Local energies of the spin-½ Heisenberg distorted diamond chain

Each cell n ∈ ℤ has spins aₙ, bₙ and cₙ of length ½ (ħ = 1), and

H = Σₙ [aₙ·bₙ + cₙ·aₙ₊₁ + 0.5 bₙ·cₙ − aₙ·cₙ − bₙ·aₙ₊₁].

Bound the ground-state energy per cell, e, by Barta's inequality with Jastrow functions.

Bounds are rounded outwards (lower ones down, upper ones and ⟨H⟩ up), but a fraction's decimal after ≈ is rounded to the nearest. Gaps come from the printed bounds.

Turning a₁, c₁, b₂, a₃, c₃, b₄, … by π about z leaves no positive off-diagonal element. The ground state is then nonnegative, so for any ψ > 0, e is an average of the local energy Hψ/ψ per cell over configurations, and at least its minimum. A pattern lists the sites in the order a₁, b₁, c₁, a₂, … and repeats.

For ψ = 1 the local energy is 0.125 on ↑↑↑, −1.375 on ↑↑↓, −1.875 on ↑↓↓, −0.625 on ↑↑↑↑↑↓, −1.625 on ↑↑↑↓↑↓ and −2.375 on ↑↓↑↓↑↓, and a search of all patterns finds nothing lower than −2.375.

For ψ = Πₙ u^(2 (aᶻₙbᶻₙ + cᶻₙaᶻₙ₊₁)) v^(2 bᶻₙcᶻₙ), lowering aᶻₙ and raising bᶻₙ multiplies ψ by u^(−2cᶻₙ₋₁) v^(2cᶻₙ); lowering cᶻₙ and raising aᶻₙ₊₁, by u^(2bᶻₙ₊₁) v^(−2bᶻₙ); lowering bᶻₙ and raising cᶻₙ, by u^(−2aᶻₙ + 2aᶻₙ₊₁); lowering aᶻₙ and raising cᶻₙ, by u^(−2cᶻₙ₋₁ − 2bᶻₙ + 2aᶻₙ₊₁) v^(2bᶻₙ); lowering bᶻₙ and raising aᶻₙ₊₁, by u^(−2aᶻₙ + 2cᶻₙ + 2bᶻₙ₊₁) v^(−2cᶻₙ) (with the values before the move).

pattern | local energy | at u = 5/7, v = 3/4
↑↑↑ | 0.125 | 0.1250
↑↑↓ | −0.375 − 0.5(u⁻¹v + uv) | −1.1679
↑↓↓ | 0.125 − uv⁻¹ − u³v⁻¹ | −1.3133
↑↑↑↑↑↓ | −0.125 − 0.5u⁻¹v | −0.6500
↑↑↑↓↓↓ | 0.125 − u⁻¹v⁻¹ | −1.7417
↑↑↓↓↓↑ | 0.875 − u⁻³v − 0.25u⁻² | −1.6730
↑↓↑↓↑↓ | −1.125 − uv − 0.25u² | −1.7883

Each piece of the local energy depends on at most five consecutive spins, so a configuration is a path through overlapping words, and the lowest is a cycle. The table shows a few, including the lowest from a search of them all, the pattern ↑↓↑↓↑↓, so e ≥ −701/392 ≈ −1.7883.

A matrix-product state of bond dimension 32 gives e ≤ −1.512. Each row below optimizes one factor for every product of z components of its type and of even degree. Distances count places in the order above. The factors printed above were simplified, so a row of the same type can do better. A gap is the distance to −1.512 as a fraction of |e| ≈ 1.512.

products | factors | e ≥ | gap | some lowest patterns | ⟨H⟩ in ψ | time
pairs, distance ≤ 1 | 3 | −1.776 | 17% | ↑↑↑↓↓↓, ↑↑↓↓↓↑, ↑↓↑↓↑↓ | −1.397 | 0.01 s
pairs, distance ≤ 2 | 6 | −1.742 | 15% | ↑↑↓↓↓↑, ↑↓↑↓↑↓, ↑↑↓↓↑↑↓↓↑↑↓↓ | −1.390 | 0.02 s
pairs, distance ≤ 3 | 9 | −1.625 | 7.5% | ↑↑↑↓↓↓, ↑↑↓↑↓↓, ↑↓↑↑↓↓ | −1.438 | 0.07 s
pairs, distance ≤ 4 | 12 | −1.614 | 6.7% | ↑↑↓↑↓↓, ↑↑↓↓↑↓, ↑↑↓↓↓↑ | −1.426 | 0.1 s
pairs, distance ≤ 5 | 15 | −1.597 | 5.6% | ↑↓↑↓↑↓, ↑↑↑↑↑↓↓↓↓↓↓↑ | −1.453 | 0.8 s
degree ≤ 4, distance ≤ 3 | 12 | −1.621 | 7.2% | ↑↑↑↓↓↓, ↑↑↓↓↓↑, ↑↓↑↓↑↓ | −1.449 | 0.08 s
degree ≤ 4, distance ≤ 4 | 24 | −1.603 | 6.0% | ↑↑↑↓↓↓, ↑↓↑↓↑↓, ↑↓↑↓↓↑ | −1.439 | 0.8 s

So local energies and that state give −1.597 ≤ e ≤ −1.512. The lower bound comes from the optimized factors of the row “pairs, distance ≤ 5”, by a separate certificate that is not printed. For comparison, locally translation-invariant density matrices on eleven spins give e ≥ −1.537 (1 s), a gap of 0.025, which is 3.4 times narrower than the 0.085 of local energies. Altogether, with those density matrices, −1.537 ≤ e ≤ −1.512.